Contact forces on a line: energy bounds for AABBC with masses 2 : 2 : 1

Particles on a continuous line, at zero total momentum, have H = Σpᵢ²/2mᵢ − Σgᵢⱼ δ(xᵢ − xⱼ), with ħ = 1, masses m_A = 2, m_B = 2 and m_C = 1, and couplings g_AA = 1, g_AB = 3, g_AC = 0, g_BB = 0 and g_BC = 1. Like particles are bosons. Bound the bottom E of the spectrum of AABBC, and test its stability.

Bounds given as decimals are rounded outwards (lower ones down, upper ones up), and decimal values of ε down. Percentages come from the printed numbers.

Pairs. If the kinetic energy is shared out as Σaᵢⱼpᵢⱼ², with pᵢⱼ conjugate to xᵢ − xⱼ, each attractive pair contributes at least −g²/4a. With μ the reduced mass, the naive a = 1/(8μ) drops the pairs' overall motion, and Hall and Post's a = (mᵢ + mⱼ)/(2μΣm) does not. Their optimized version also mixes spectators' momenta into each pᵢⱼ (particles are numbered alphabetically). Percentages are gaps to the best upper bound, relative to its size.
The attractive pairs AA, AB and BC get a = (1/8, 1/8, 3/16) and E ≥ −2 + 4 × (−18) + 2 × (−4/3) = −230/3 (190%), or a = (2/9, 2/9, 1/4) and E ≥ −9/8 + 4 × (−81/8) + 2 × (−1) = −349/8 (65%). With p₁₂ = (p₁ − p₂)/2, p₁₃ = (p₁ − p₃)/2 − (5/142)p₂ + (15/142)p₄ − (1/142)p₅ and p₃₅ = (p₃ − p₅)/2 + (477/1094)(p₁ + p₂) + (461/1094)p₄, the shares can be a = (0.1124, 0.3381, 0.3094), rounded down, and E ≥ −30.46 (15%).

Orderings. Cut space into the orderings of the particles, and split each contact's g into shares y and y′ for the two orderings that meet there. In one ordering, give the particles numbers u that step up by y from left to right. Completing the squares |∂ᵢΨ + 2mᵢuᵢΨ|², with Σmu shifted to 0, absorbs those shares and leaves the energy ε = −2[Σmu² − (Σmu)²/Σm], so E ≥ min ε. One choice is y = g/2. Another is Barta's, 2mᵢuᵢ = −∂ᵢ ln ψ for ψ = exp(−Σκᵢⱼ|xᵢ − xⱼ|) with κ = μg, and then ε is ψ's local energy. Mirror images are counted together.
Here κ = 1 (AA), 3 (AB), 0 (AC), 0 (BB) and 2/3 (BC).
ordering | ε for y = g/2 | 2mu from ψ | its ε
AABBC | −145/9 | −7, −5, 16/3, 16/3, 4/3 | −605/18
AABCB | −25 | −7, −5, 16/3, 0, 20/3 | −661/18
AACBB | −25/9 | −7, −5, −4/3, 20/3, 20/3 | −749/18
ABABC | −526/9 | −7, −2/3, 1, 16/3, 4/3 | −371/18
ABACB | −286/9 | −7, −2/3, 1, 0, 20/3 | −427/18
ABBAC | −22 | −7, −2/3, −2/3, 7, 4/3 | −461/18
ABBCA | −10 | −7, −2/3, −2/3, 4/3, 7 | −461/18
ABCAB | −226/9 | −7, −2/3, 0, 1, 20/3 | −427/18
ABCBA | −34 | −7, −2/3, 0, 2/3, 7 | −445/18
ACABB | −10 | −7, −4/3, −5, 20/3, 20/3 | −749/18
ACBAB | −34 | −7, −4/3, 2/3, 1, 20/3 | −443/18
BAABC | −34 | −20/3, −1, 1, 16/3, 4/3 | −353/18
BAACB | −130/9 | −20/3, −1, 1, 0, 20/3 | −409/18
BABAC | −54 | −20/3, −1, −2/3, 7, 4/3 | −443/18
BACAB | −18 | −20/3, −1, 0, 1, 20/3 | −409/18
BBAAC | −15 | −20/3, −20/3, 5, 7, 4/3 | −749/18
Halving is limited by ABABC, where u = (0, 3/2, 3, 9/2, 5) and E ≥ −2[88 − 23²/9] = −526/9 (121%). Barta's choice is limited by AACBB, and gives E ≥ −749/18 (57%).

Best shares. Maximizing min ε, with y + y′ ≥ g at each contact, is a convex problem, whose solution is rounded here. The last column compares its multipliers with the orderings' probabilities in the best one-term trial state, each rounded so that they add up to 1.
ordering | y | ε | probability
AABBC | 0.5, 2.24, 0, −0.348 | −26.74 | 0.113 / 0.101
AABCB | 0.5, 2.061, −0.892, 1.348 | −26.75 | 0.030 / 0.024
AACBB | 0.5, 0.385, 1.892, 0 | −26.75 | 0.018 / 0.014
ABABC | 1.488, 0.76, 1.189, −0.616 | −26.75 | 0.130 / 0.146
ABACB | 1.35, 0.939, −0.375, 1.616 | −26.73 | 0.035 / 0.034
ABBAC | 1.762, 0, 1.811, −0.975 | −26.75 | 0.125 / 0.128
ABBCA | 1.789, 0, 0.811, 0.975 | −26.74 | 0.027 / 0.029
ABCAB | 1.465, 0.369, 0.375, 1.37 | −26.74 | 0.028 / 0.030
ABCBA | 1.63, 0.189, 0.189, 1.63 | −26.76 | 0.014 / 0.014
ACABB | 0.819, −0.385, 2.312, 0 | −26.75 | 0.025 / 0.021
ACBAB | 0.952, 0.631, 0.688, 1.211 | −26.72 | 0.029 / 0.030
BAABC | 1.512, 0.5, 1.485, −0.742 | −26.74 | 0.133 / 0.152
BAACB | 1.65, 0.5, −0.273, 1.742 | −26.73 | 0.034 / 0.036
BABAC | 1.238, 0.731, 1.515, −0.952 | −26.74 | 0.132 / 0.134
BACAB | 1.535, 0.273, 0.273, 1.535 | −26.75 | 0.014 / 0.015
BBAAC | 0, 2.269, 0.5, −0.819 | −26.73 | 0.113 / 0.092
So E ≥ −26.76, and with six decimals in y, E ≥ −26.74 (0.98%, 0.2 s).

Upper bounds. The state exp(−Σ c × gap between neighbours) is continuous if each rate c depends only on the two groups that the gap separates, and an ordering then has weight Π1/c, as does its mirror image.
Barta's ψ has c = 7 (A|ABBC), 20/3 (B|AABC), 4/3 (C|AABB), 12 (AA|BBC), 23/3 (AB|ABC), 25/3 (AC|ABB), 40/3 (BB|AAC) and 20/3 (BC|AAB), and the weighted mean of its ε gives E ≤ −26.06. Rates (7.1, 6.8, 1.6, 12, 8.3, 8.2, 12, 7.2) give −26.33, and a sum of six such terms gives −26.48 (10 s).

Result. The same method bounds the fragments, whose energies are the break-up thresholds. For the whole cluster, −26.74 ≤ E ≤ −26.48. The thresholds obey E(AABB) ≥ −25.31, E(AABC) ≥ −12.07, E(AAB) + E(BC) ≥ −11.98 and E(ABBC) ≥ −10.90, and the rest are no lower than the last, so AABBC is stable by at least 1.1.